Choosing moments to bound the energy of a seven-site cluster with 12 bonds in the Hubbard model

The seven sites have one orbital each, and the 12 bonds are 1–2–3–4–5, 6–7, 1–4, 2–4, 2–5, 2–6, 2–7, 4–6 and 4–7. The Hamiltonian is H = −t Σ hᵢⱼ + U Σ nᵢ↑nᵢ↓, where hᵢⱼ = Σσ (c†ᵢσ cⱼσ + h.c.) hops along a bond. Here t = 1 and U = 12, so energies are in units of t.

E₀ is the lowest energy of this finite lattice model with seven electrons. Which of 11 families of constraints raise a lower bound on it most cheaply?

Bounds are rounded outwards (lower ones down, upper ones up, after a tiny safety margin that can shift even round values), and in the table of candidates, shares between 1.5% and 2% are rounded down. Unless stated otherwise, gaps and percentages come from the printed numbers.

The one-electron levels are −3.910, −0.609, 0 (twice), 1 (twice) and 2.519, so seven free electrons leave an open shell, with three in the two orbitals at 0, at a total of −9.04. With the interaction, the best determinant found, with Sᶻ = 3/2, gives E₀ ≤ −1.600, and a Lanczos vector of spin 1/2 over 1225 determinants gives E₀ ≤ −1.906. Their difference, 0.306, serves as the correlation energy.

A ground state chosen with total Sᶻ = ½ makes the matrix ⟨A†B⟩ positive semidefinite for A, B in any list of operators, and has ⟨A†(Σnᵢ − 7)⟩ = ⟨A†(Sᶻ − ½)⟩ = 0, so the least ⟨H⟩ under these conditions is a lower bound. The first list has 1, cᵢσ, nᵢ, nᵢ↑nᵢ↓, cᵢ↑cᵢ↓, the spins Sᵢ and their adjoints. Averaging over the 24 permutations of the sites that preserve H leaves 78 unknown moments, and the bound is −8.001. No state has the optimal moments found. They make site 6 empty, single and double with probabilities p₀ = 0.000, p₁ = 1.000 and p₂ = 0.000, for which Cauchy–Schwarz limits √(⟨h₂₆⟩² + ⟨h₄₆⟩² + ⟨h₆₇⟩²) to √(8p₁)(√p₀ + √p₂) = 0.00, yet they have √(0.364² + 0.364² + 1.636²) = 1.72.

At site 6 the equations of motion are
  [c₆↑, H] = −c₂↑ − c₄↑ − c₇↑ + 12n₆↓c₆↑,
  [n₆↓c₆↑, H] = 12n₆↓c₆↑ − (n₆↓c₂↑ − S⁻₆c₂↓ + c†₂↓c₆↑c₆↓) − (n₆↓c₄↑ − S⁻₆c₄↓ + c†₄↓c₆↑c₆↓) − (n₆↓c₇↑ − S⁻₆c₇↓ + c†₇↓c₆↑c₆↓).
They suggest some of these 11 candidates, each taken together with adjoints, spin-rotated images and i ↔ j:
- Hubbard operators: nᵢ↓cᵢ↑ on the 7 sites
- hops: Σσ c†ᵢσ cⱼσ on the 12 bonds
- singlet pairs: cᵢ↑cⱼ↓ − cᵢ↓cⱼ↑ on the 12 bonds
- spin-dressed electrons: Sᶻᵢcⱼ↑ + S⁻ᵢcⱼ↓ on the 12 bonds
- charge-dressed electrons: nᵢcⱼ↑ on the 12 bonds
- electron triples: cᵢ↑cᵢ↓cⱼ↑ on the 12 bonds
- spin-dressed Hubbard operators: Sᶻᵢ(nⱼ↓ − ½)cⱼ↑ + S⁻ᵢ(nⱼ↑ − ½)cⱼ↓ on the 12 bonds
- distant spin dressings: Sᶻᵢcₖ↑ + S⁻ᵢcₖ↓ on the 9 pairs i, k two bonds apart
- distant pairs: cᵢσ cₖσ′ on the 9 pairs i, k two bonds apart
- two-site density matrices: ρ ⪰ 0 on the 12 bonds
- three-site density matrices: ρ ⪰ 0 on the 25 connected triples

Each round tries every candidate left. The table gives the share of the remaining gap that it closes, and in brackets the moments that it adds. Of those that close at least 2% and a third of the round's largest share, the best per added moment is kept. A row ends when its family is kept. We stop after six rounds. Figures for sets whose bounds aren't printed use unrounded values.

candidate | round 1 | round 2 | round 3 | round 4 | round 5 | round 6
Hubbard operators | 81% (30) | 71% (10)
hops | 60% (66) | 25% (54) | <0.1% (54) | 1.6% (33) | 4% (29) | 5% (25)
singlet pairs | 67% (29) | 43% (23) | 2% (23) | 0% (23) | 1% (41) | 0% (41)
spin-dressed electrons | 0% (133) | 17% (113) | 79% (136)
charge-dressed electrons | 75% (121) | 51% (101) | 4% (115) | 8% (149) | 12% (149) | 15% (172)
electron triples | 0% (129) | 11% (113) | 0.4% (113) | 1% (97) | 4% (97) | 1.9% (97)
spin-dressed Hubbard operators | 0% (150) | 4% (130) | 61% (136) | 35% (160) | 41% (160) | 49% (195)
distant spin dressings | 0% (64) | 9% (64) | 14% (68) | 64% (112) | 52% (103)
distant pairs | 11% (43) | 9% (43) | 1% (37) | 24% (37)
two-site density matrices | 57% (20)
three-site density matrices | 85% (579) | 65% (559) | 58% (549) | 56% (443) | 42% (440) | 25% (419)

round | added | moments | largest block | seconds for the kept set | E₀ ≥ | gap/correlation energy
1 | two-site density matrices | 98 | 11 | 0.07 | −4.547 | 863%
2 | Hubbard operators | 108 | 11 | 0.1 | −2.677 | 252%
3 | spin-dressed electrons | 244 | 16 | 0.2 | −2.066 | 52%
4 | distant pairs | 281 | 16 | 0.2 | −2.028 | 40%
5 | distant spin dressings | 384 | 23 | 0.4 | −1.965 | 19%
6 | spin-dressed Hubbard operators | 579 | 31 | 0.8 | −1.936 | 9.8%

The spin-dressed Hubbard operators work together with the Hubbard operators: they raise the bound by 0.094 in round 2, but by 0.473 in round 3. Once the spin-dressed electrons are in, the gain from spin-dressed Hubbard operators falls from 0.473 to 0.056. Leaving one family out of the final set multiplies its gap by 1.13 (two-site density matrices), 62 (Hubbard operators), 5.5 (spin-dressed electrons), 1.00 (distant pairs), 2.4 (distant spin dressings) and 1.97 (spin-dressed Hubbard operators).

Here are some uncertified moments of the optima found, beside the symmetry-averaged trial state's. Some spin correlations are left out.

moment | round 1 | round 2 | round 6 | trial state
⟨n₁⟩ | 1.000 | 1.003 | 0.997 | 0.997
⟨n₂⟩ | 1.000 | 0.996 | 1.011 | 1.012
⟨n₆⟩ | 1.000 | 1.000 | 0.994 | 0.993
⟨n₁↑n₁↓⟩ | 0.022 | 0.015 | 0.014 | 0.014
⟨n₂↑n₂↓⟩ | 0.038 | 0.041 | 0.035 | 0.035
⟨n₆↑n₆↓⟩ | 0.038 | 0.023 | 0.017 | 0.016
⟨h₁₂⟩ | 0.659 | 0.435 | 0.376 | 0.387
⟨h₂₄⟩ | 0.000 | 0.271 | 0.024 | 0.024
⟨h₂₆⟩ | 0.588 | 0.334 | 0.222 | 0.162
⟨h₆₇⟩ | 0.849 | 0.542 | 0.515 | 0.642
⟨S₁·S₂⟩ | – | – | −0.367 | −0.388
⟨S₂·S₄⟩ | – | – | 0.220 | 0.222
⟨S₂·S₆⟩ | – | – | −0.099 | 0.001
⟨S₆·S₇⟩ | – | – | −0.530 | −0.710

The mean occupations per one-electron orbital, each rounded on its own, are:

level | round 1 | round 2 | round 6 | trial state
−3.910 | 1.988 | 1.689 | 1.532 | 1.511
−0.609 | 1.645 | 1.275 | 1.214 | 1.271
0.000 | 0.887 | 1.019 | 1.000 | 1.000
1.000 | 0.788 | 0.795 | 0.868 | 0.836
2.519 | 0.017 | 0.408 | 0.519 | 0.546

With the multipliers checked in interval arithmetic, the families kept give −1.936 ≤ E₀ ≤ −1.906. For other values of U, here is the bracket with the first list and Hubbard operators, and the share of it that one more family closes.

U | −8 | −2 | 1 | 2 | 4 | 8 | 16
E₀ ≤ | −28.974 | −13.193 | −7.258 | −5.845 | −4.358 | −2.705 | −1.459
E₀ ≥ | −30.033 | −13.476 | −7.373 | −6.536 | −5.402 | −3.975 | −2.503
hops | 0% | 0% | 5% | 1% | 0% | 0% | 0%
singlet pairs | 0% | 0% | 7% | 12% | 7% | 4% | 5%
spin-dressed electrons | 21% | 32% | 77% | 75% | 82% | 84% | 87%
charge-dressed electrons | 46% | 63% | 65% | 29% | 24% | 20% | 17%
electron triples | 0% | 0% | 0% | <0.1% | 0.5% | 2% | 4%
spin-dressed Hubbard operators | 14% | 10% | 27% | 25% | 25% | 33% | 64%
distant spin dressings | 5% | 12% | 26% | 25% | 22% | 16% | 8%
distant pairs | 0% | 0% | 0% | 0% | 0% | 0% | 0%
two-site density matrices | 33% | 54% | 11% | 26% | 28% | 32% | 37%
three-site density matrices | 60% | 69% | 60% | 60% | 70% | 71% | 74%